Casimir bounds for a Heisenberg magnet in a field on the infinite checkerboard lattice

Site i has spin sᵢ and spin vector Sᵢ (ħ = 1), for which its name also stands. Letters name the sites of a cell, subscripts give the cell's coordinates, and H is the sum of h over all translations. Enclose the ground-state energy per cell, e₀, for
  (a) h = 2a₀₀·b₀₀ + 2a₀₀·b₁₀ + 2a₀₁·b₀₀ + 2a₀₁·b₁₀ + a₀₀·a₁₀ + b₀₀·b₀₁ − 30(a₀₀ᶻ + b₀₀ᶻ), with all spins 5/2
  (b) h = 2a₀₀·b₀₀ + 2a₀₀·b₁₀ + 2a₀₁·b₀₀ + 2a₀₁·b₁₀ + 3a₀₀·a₁₀ + 3b₀₀·b₀₁ − 19(a₀₀ᶻ + b₀₀ᶻ), with all spins 3/2

Bounds are rounded outwards (lower ones down, upper ones up). Percentages come from the rounded numbers as printed.

(a) Giving each term its own lowest eigenvalue, e₀ ≥ −475/2. Larger blocks can do better, and the addition of angular momenta solves some of them. Translates of a term count as the same term.

Two groups of sites whose spins add up to p and q have, at total spin S, a scalar product of at least [S(S+1) − p(p+1) − q(q+1)]/2. When a block's field μ equals one of its allowed values of S, S(S+1)/2 − μS is least there. Allowing single bonds to take shares of the field, write h as the sum of the left sides in
  2[a₀₁·b₀₀ − 3(b₀₀ + a₀₁)ᶻ] ≥ 2[(12 − 2·(35/4))/2 − 9] = −47/2
  2[a₀₁·b₁₀ − 3(b₁₀ + a₀₁)ᶻ] ≥ −47/2
  a₁₀·a₀₀ − 3(a₀₀ + a₁₀)ᶻ ≥ (12 − 2·(35/4))/2 − 9 = −47/4
  2[a₀₀·b₀₀ − 3(a₀₀ + b₀₀)ᶻ] ≥ −47/2
  2[a₀₀·b₁₀ − 3(a₀₀ + b₁₀)ᶻ] ≥ −47/2
  b₀₁·b₀₀ − 3(b₀₀ + b₀₁)ᶻ ≥ −47/4
The shared terms add up: −2·3 − 2·3 − 1·6 − 2·3 − 2·3 = −30 for a₀₀ᶻ; −2·3 − 2·3 − 2·3 − 2·3 − 1·6 = −30 for b₀₀ᶻ. So e₀ ≥ −235/2 = −117.5. Allowing stars (a site with some of its neighbours) gains nothing.

Over all pairs of a group with total spin S, Σ Sᵢ·Sⱼ = [S(S+1) − Σ sᵢ(sᵢ+1)]/2. Allowing fully connected groups, write h as the sum of the left sides in
  −a₀₀·a₁₀ ≥ −25/4
  −b₀₀·b₀₁ ≥ −25/4
  b₁₀·a₀₁ + b₁₀·a₁₁ + b₁₀·b₁₁ + a₀₁·a₁₁ + a₀₁·b₁₁ + a₁₁·b₁₁ − 7(b₁₀ + a₀₁ + a₁₁ + b₁₁)ᶻ ≥ (56 − 4·(35/4))/2 − 49 = −77/2
  b₁₀·a₀₁ + b₁₀·a₁₁ + b₁₀·b₁₁ + a₀₁·a₁₁ + a₀₁·b₁₁ + a₁₁·b₁₁ − 8(b₁₀ + a₀₁ + a₁₁ + b₁₁)ᶻ ≥ (72 − 4·(35/4))/2 − 64 = −91/2
Here −1 + 1 + 1 = 1 for a₀₀·a₁₀, b₀₀·b₀₁; 1 + 1 = 2 for a₀₁·b₁₀, a₀₁·b₀₀, a₀₀·b₁₀, a₀₀·b₀₀; −1·14 − 1·16 = −30 for b₀₀ᶻ, a₀₀ᶻ. So e₀ ≥ −193/2 = −96.5. Allowing bipartite blocks (two groups with every bond between them) gains nothing.

For an upper bound, take coherent spins in a plane that contains the field, with sites a to b at 330°, 30° from the field in every cell. Each bond gives its coupling times sᵢsⱼ times a cosine, and each site its field term with sᵢ times a cosine. Leaving out any zeros, ⟨h⟩ = (25/2)·(1/2) + (25/2)·(1/2) + (25/2)·(1/2) + (25/2)·(1/2) + 25/4 + 25/4 − 75·(√3/2) − 75·(√3/2) = 75/2 − 75√3 ≤ −92.4038.

Hence −96.5 ≤ e₀ ≤ −92.4038, a gap of 4.4% of the trial energy's depth below the spectrum's mean (at 0).

(b) Term by term, e₀ ≥ −219/2.

Allowing single bonds to take shares of the field, write h as the sum of the left sides in
  2[a₀₁·b₀₀ − (b₀₀ + a₀₁)ᶻ] ≥ 2[(2 − 2·(15/4))/2 − 1] = −15/2
  2[a₀₁·b₁₀ − (b₁₀ + a₀₁)ᶻ] ≥ −15/2
  (3/2)[a₁₀·a₀₀ − (a₀₀ + a₁₀)ᶻ] ≥ (3/2)[(2 − 2·(15/4))/2 − 1] = −45/8
  (3/2)[a₁₀·a₀₀ − 2(a₀₀ + a₁₀)ᶻ] ≥ (3/2)[(6 − 2·(15/4))/2 − 4] = −57/8
  2[a₀₀·b₀₀ − 2(a₀₀ + b₀₀)ᶻ] ≥ 2[(6 − 2·(15/4))/2 − 4] = −19/2
  2[a₀₀·b₁₀ − (a₀₀ + b₁₀)ᶻ] ≥ −15/2
  (3/2)[b₀₁·b₀₀ − (b₀₀ + b₀₁)ᶻ] ≥ −45/8
  (3/2)[b₀₁·b₀₀ − 2(b₀₀ + b₀₁)ᶻ] ≥ −57/8
Here −2 − 2 − (3/2)·2 − (3/2)·4 − 2·2 − 2 = −19 for a₀₀ᶻ; −2 − 2 − 2·2 − 2 − (3/2)·2 − (3/2)·4 = −19 for b₀₀ᶻ; 3/2 + 3/2 = 3 for a₀₀·a₁₀, b₀₀·b₀₁. So e₀ ≥ −115/2 = −57.5.

If the spins of two groups of sites add up to p ≥ q, the scalar product of their spin vectors is at least −q(p + 1). Allowing stars, write h as the sum of the left sides in
  (5/4)[a₀₁·b₀₀ − 2(b₀₀ + a₀₁)ᶻ] ≥ (5/4)[(6 − 2·(15/4))/2 − 4] = −95/16
  (5/4)[a₀₁·b₁₀ − 2(b₁₀ + a₀₁)ᶻ] ≥ −95/16
  (9/4)[a₁₀·a₀₀ − 2(a₀₀ + a₁₀)ᶻ] ≥ (9/4)[(6 − 2·(15/4))/2 − 4] = −171/16
  (5/4)[a₀₀·b₀₀ − 2(a₀₀ + b₀₀)ᶻ] ≥ −95/16
  (5/4)[a₀₀·b₁₀ − 2(a₀₀ + b₁₀)ᶻ] ≥ −95/16
  (9/4)[b₀₁·b₀₀ − 2(b₀₀ + b₀₁)ᶻ] ≥ −171/16
  (3/8)a₁₁·(b₁₀ + b₂₀ + a₀₁ + b₁₁ + a₂₁ + b₂₁) ≥ −(3/8)·(3/2)·10 = −45/8
  (3/8)b₁₁·(b₁₀ + a₀₁ + a₁₁ + a₀₂ + a₁₂ + b₁₂) ≥ −45/8
Here 5/4 + 3/8 + 3/8 = 2 for a₀₁·b₀₀, a₀₁·b₁₀, a₀₀·b₀₀, a₀₀·b₁₀; −(5/4)·2 − (5/4)·2 − (9/4)·4 − (5/4)·2 − (5/4)·2 = −19 for a₀₀ᶻ; −(5/4)·2 − (5/4)·2 − (5/4)·2 − (5/4)·2 − (9/4)·4 = −19 for b₀₀ᶻ; 9/4 + (3/8)·2 = 3 for a₀₀·a₁₀, b₀₀·b₀₁. So e₀ ≥ −451/8 = −56.375.

Allowing fully connected groups, write h as the sum of the left sides in
  a₁₀·a₀₀ − 2(a₀₀ + a₁₀)ᶻ ≥ (6 − 2·(15/4))/2 − 4 = −19/4
  b₀₁·b₀₀ − 2(b₀₀ + b₀₁)ᶻ ≥ −19/4
  (1/2)[b₁₀·a₀₁ + b₁₀·a₁₁ + b₁₀·b₁₁ + a₀₁·a₁₁ + a₀₁·b₁₁ + a₁₁·b₁₁ − 3(b₁₀ + a₀₁ + a₁₁ + b₁₁)ᶻ] ≥ (1/2)[(12 − 4·(15/4))/2 − 9] = −21/4
  (3/2)[b₁₀·a₀₁ + b₁₀·a₁₁ + b₁₀·b₁₁ + a₀₁·a₁₁ + a₀₁·b₁₁ + a₁₁·b₁₁ − 4(b₁₀ + a₀₁ + a₁₁ + b₁₁)ᶻ] ≥ (3/2)[(20 − 4·(15/4))/2 − 16] = −81/4
Here 1 + 1/2 + 3/2 = 3 for a₀₀·a₁₀, b₀₀·b₀₁; −1·4 − (1/2)·6 − (3/2)·8 = −19 for a₀₀ᶻ, b₀₀ᶻ; 1/2 + 3/2 = 2 for a₀₁·b₁₀, a₀₁·b₀₀, a₀₀·b₁₀, a₀₀·b₀₀. So e₀ ≥ −35. Allowing bipartite blocks gains nothing.

For an upper bound, take the state, repeated under the translations (x, y) with y even, with
  b₂₁ + a₁₂ + a₂₃ (spin 9/2) and b₂₂ coupled to spin 4 up, with scalar product −17/4 and ⟨b₂₁ᶻ⟩ = ⟨a₁₂ᶻ⟩ = ⟨a₂₃ᶻ⟩ = 41/30, ⟨b₂₂ᶻ⟩ = −1/10
In a group of sites at its largest spin p, Sᵢ acts as sᵢ/p times the group's spin, and an inner bond gives sᵢsⱼ. The moments follow from a rule: if spins p and q are coupled to total spin S with Sᶻ = S, the first has the mean z component [S(S+1) + p(p+1) − q(q+1)]/(2S + 2). A bond between separate factors of the state gives ⟨Sᵢᶻ⟩⟨Sⱼᶻ⟩. Two cells give e₀ ≤ [2·(41/30)·(−1/10) + 2·(−17/12) + 2·(−17/12) + 2·(−1/10)·(41/30) + 3·(41/30)·(41/30) + 3·(−1/10)·(41/30) + 2·(41/30)·(41/30) + 2·(41/30)·(41/30) + 2·(41/30)·(41/30) + 2·(9/4) + 3·(41/30)·(41/30) + 3·(−17/12) − 19·4]/2 = −29.98.

Hence −35 ≤ e₀ ≤ −29.98, a gap of 17% of the trial energy's depth below the spectrum's mean (at 0).